Three spin-½ fermions in a tilted box with two barriers, in one dimension

Three spin-½ fermions (ħ = m = 1) move in the continuum between hard walls at x = ±4, in the potential v(x) = 2χ[−2, −1] + 0.05x + 2χ[1.25, 1.75], where χ is 1 on its interval and 0 elsewhere. They have the softened dipolar repulsion w(r) = 0.5/(r² + 0.5625)^(3/2). E is the lowest doublet, and E′ the lowest quartet.

Bounds, including those on one-particle levels and Onsager's cost, are rounded outwards (lower ones down, upper ones up). Tabulated gaps come from the printed numbers.

The lowest one-particle levels are:
orbital | free wavenumber | energy to first order in v | certified at least
1 | (1/8)π | 0.077 + 0.516 | 0.405
2 | (1/4)π | 0.308 + 0.620 | 0.633
3 | (3/8)π | 0.694 + 0.085 | 0.800
4 | (1/2)π | 1.234 + 0.375 | 1.701
Dropping w gives E ≥ 2 × 0.405 + 0.633 = 1.443.

Onsager: w is positive definite, so the three particles with countercharges 0.6, 0.8 and 0.5 at −2.75, 0 and 2.25 have energy ≥ 0, self-terms included. In place of their repulsion, v gains 0.6w(|x + 2.75|) + 0.8w(|x|) + 0.5w(|x − 2.25|), at a cost of ½(3 + 0.6² + 0.8² + 0.5²)w(0) + 0.4w(2.25) + 0.48w(2.75) + 0.3w(5) ≤ 2.546. The new levels give E ≥ 2 × 0.951 + 1.118 − 2.546 = 0.474, worse than dropping w.

A preliminary trial state gives E ≤ 1.83. Bazley's inequality w ≥ P[P(w + c)⁻¹P]⁻¹P − c holds for any projection P and shift c > 0. If P keeps the orbital products with energy under the cutoff 1.83 + 3c, all others stay at or above 1.83, and a finite matrix gives the bound. Projected singly, the pairs in the orbitals (1,1,2), even or odd under exchange, would trade means for harmonic means:
pair | number | ⟨w⟩ | 1/⟨1/(w + 0.3)⟩ − 0.3
(1,1) even | 1 | 0.432 | 0.248
(1,2) odd | 1.5 | 0.094 − 0.061 ≈ 0.033 | 0.027
(1,2) even | 0.5 | 0.094 + 0.061 ≈ 0.155 | 0.074
First order is about 1.443 + 0.432 + 1.5 × 0.033 + 0.5 × 0.155 ≈ 2.002. The cutoff 2.73 keeps nine doublets and gives 1.775. The best trial state's main configurations in the first eight orbitals have these uncertified weights.
orbitals | energy | in that matrix's lowest state | in the best trial state
(1,1,2) | 2 × 0.405 + 0.633 = 1.443 | 0.7744 | 0.6713
(1,2,3) | 0.405 + 0.633 + 0.800 = 1.838 | 0.1586 | 0.2359
(2,3,3) | 0.633 + 2 × 0.800 = 2.233 | 0.0280 | 0.0404
(1,2,2) | 0.405 + 2 × 0.633 = 1.671 | 0.0292 | 0.0292
(1,3,3) | 0.405 + 2 × 0.800 = 2.005 | 0.0071 | 0.0106
(1,2,4) | 0.405 + 0.633 + 1.701 = 2.739 | left out | 0.0033
(1,1,3) | 2 × 0.405 + 0.800 = 1.610 | 0.0010 | 0.0027
all others | – | 0.0017 | 0.0066

Rayleigh–Ritz gives upper bounds, and gaps are relative to w's effect, 0.379.
c | cutoff | states | lower | upper | gap | time
0.3 | 2.73 | 9 | 1.775 | 1.839 | 17% | 40 ms
1 | 4.83 | 40 | 1.813 | 1.825 | 3.2% | 40 ms
2 | 7.83 | 112 | 1.8199 | 1.8224 | 0.66% | 50 ms
5 | 16.83 | 428 | 1.82152 | 1.82181 | 0.077% | 0.14 s
10 | 31.83 | 1235 | 1.82162 | 1.82177 | 0.040% | 1.1 s
So 1.82162 ≤ E ≤ 1.82177. Even without w, the enclosures of the orbital energies would leave a gap of 0.00013. The trial state has ⟨Σw⟩ ≈ 0.222 and largest natural occupations 1.772, 0.999, 0.224, 0.004.

The same method encloses the other state.
state | bound without w | main orbitals and weight | lower | upper | minus E
lowest quartet | 1.838 | (1,2,3), over 99% | 1.94038 | 1.94049 | [0.11861, 0.11887]

Other repulsions give:
w | E | E′ − E
0.05/(r² + 0.5625)^(3/2) | [1.49838, 1.49853] | [0.35141, 0.35168]
0.125/(r² + 0.5625)^(3/2) | [1.57298, 1.57318] | [0.29236, 0.29268]
0.25/(r² + 0.5625)^(3/2) | [1.67776, 1.67804] | [0.21300, 0.21340]
0.75/(r² + 0.5625)^(3/2) | [1.91366, 1.91391] | [0.07389, 0.07426]